Grand potential of free fermions on a three-dimensional net with coordination 4 at T = 1/2

The infinite net has sites A, B, C and D in each cell (r₁,r₂,r₃). The bonds are A–B, A–C(1,0,0), A–C(1,0,−1), A–D(0,−1,−1), B–C, B–D, B–D(0,0,−1), C–D(0,−1,0) and their translates, where a bare letter means cell 0. Spinless fermions hop with the one-particle matrix h, whose elements are −1 on every bond, at zero chemical potential. With Boltzmann's constant 1, bound W = −T ln 2 − Ω, where Ω is the grand potential per site.

Bounds are rounded outwards (lower ones down, upper ones up), and the gaps between them come from the printed numbers.

Over h's eigenvalues ε, Ω = ⟨ε⟩/2 − T⟨ln 2cosh(ε/2T)⟩. So W is the mean of g(x) = (1/2) ln cosh(√x) over the spectrum of x = h². As a sum of T ln(1 + x/ν²) over Matsubara frequencies ν, g has derivatives of alternating sign. The largest absolute row sum of h is 4, so x ≤ 16.

Summing the squares in a row of hᵏ gives the diagonal of h²ᵏ.
h²: 4×1² = 4; h⁴: 4² + 12×1² = 28; h⁶: 4×7² + 2×3² + 6×2² + 18×1² = 256; h⁸: 28² + 4×13² + 4×12² + 4×11² + 12×3² + 12×2² + 24×1² = 2700.

For k = 0, 1, …, the moments mₖ = ⟨xᵏ⟩ begin 1, 4, 28, 256, 2700, 31064, 378856, 4816452. The means of (16 − x)xᵏ begin 12, 36, 192, 1396, 12136, 118168.

A Gauss, Radau or Lobatto rule replaces the spectrum by a few weighted nodes with the same moments up to order K, fixing none, one or both ends of x's range as nodes. The others are the roots of a polynomial that is orthogonal under the weight which vanishes at those ends. The rule integrates a Hermite interpolant of g, whose remainder has one sign, so rules with a node at 0 give lower bounds and the others upper bounds.
K = 1: Lobatto gives (3/4) g(0) + (1/4) g(16), so W ≥ 0.413.
   Gauss gives g(4), so W ≤ 0.663.
K = 2: Radau gives (3/7) g(0) + (4/7) g(7), so W ≥ 0.559.
   Radau gives (12/13) g(3) + (1/13) g(16) ≈ 0.494 + 0.127, so W ≤ 0.621.
K = 3: Lobatto gives (21/64) g(0) + (81/128) g(16/3) + (5/128) g(16) ≈ 0 + 0.514 + 0.065, so W ≥ 0.579.
   Gauss, from the roots of x² − 12x + 20, gives (3/4) g(2) + (1/4) g(10) ≈ 0.292 + 0.309, so W ≤ 0.601.
K = 4: Radau, from the roots of 15x² − 227x + 629, gives (141/629) g(0) + 0.6269 g(3.652) + 0.14898 g(11.481) ≈ 0 + 0.38853 + 0.20085, so W ≥ 0.5893.
   Radau, from the roots of 21x² − 205x + 279, gives 0.65969 g(1.6347) + 0.320525 g(8.12718) + (47/2375) g(16) ≈ 0.21772 + 0.34633 + 0.03272, so W ≤ 0.5968.
K = 5: Lobatto, from the roots of 837x² − 10554x + 23831, gives 0.1750 g(0) + 0.60335 g(2.9466) + 0.20892 g(9.663) + 0.012713 g(16) ≈ 0 + 0.3183 + 0.2525 + 0.0210, so W ≥ 0.5918.
   Gauss, from the roots of 141x³ − 2838x² + 14363x − 14084, gives 0.5498 g(1.287) + 0.3673 g(6.085) + 0.08291 g(12.76) ≈ 0.1484 + 0.3270 + 0.1194, so W ≤ 0.5948.
K = 6: Radau, from the roots of 3521x³ − 82403x² + 533208x − 835339, gives 0.1298 g(0) + 0.5563849 g(2.309703) + 0.25884 g(7.6282) + 0.054986 g(13.465) ≈ 0 + 0.24297 + 0.26826 + 0.08185, so W ≥ 0.5930.
   Radau, from the roots of 16683x³ − 287349x² + 1226544x − 1022837, gives 0.4801 g(1.099) + 0.3850 g(5.029) + 0.12676 g(11.096) + 0.008106 g(16) ≈ 0.1131 + 0.3004 + 0.1673 + 0.0134, so W ≤ 0.5942.

Gaps are relative to the last row's midpoint, W ≈ 0.594, and some odd K are skipped.
K | W ≥ | W ≤ | gap/W
6 | 0.5930 | 0.5942 | 0.20%
7 | 0.59339 | 0.59385 | 0.077%
8 | 0.59355 | 0.59374 | 0.032%
10 | 0.593628 | 0.593661 | 0.0056%
12 | 0.5936406 | 0.5936466 | 0.0010%
14 | 0.5936429 | 0.5936441 | 0.00020%
These rules and 14 exact moments took 0.4 s. The high-temperature series begins 1 − 7/6 + 128/45 − 255/28 ≈ −6.429, with growing terms. At K = 8, knowing only x ≤ 32 gives W ≤ 0.59380, and having no ceiling W ≤ 0.59385, which multiply the gap by 1.3 and 1.6.

The derivatives of ½√x tanh(√x/2T) and of √x alternate too. At K = 14, the first gives the energy −0.842693 ≤ ⟨H − μN⟩ ≤ −0.842680 per site, hence for the entropy s = (⟨H − μN⟩ − Ω)/T, 0.195046 ≤ s ≤ 0.195076. The second gives −0.9046 ≤ Ω ≤ −0.8995 at T = 0.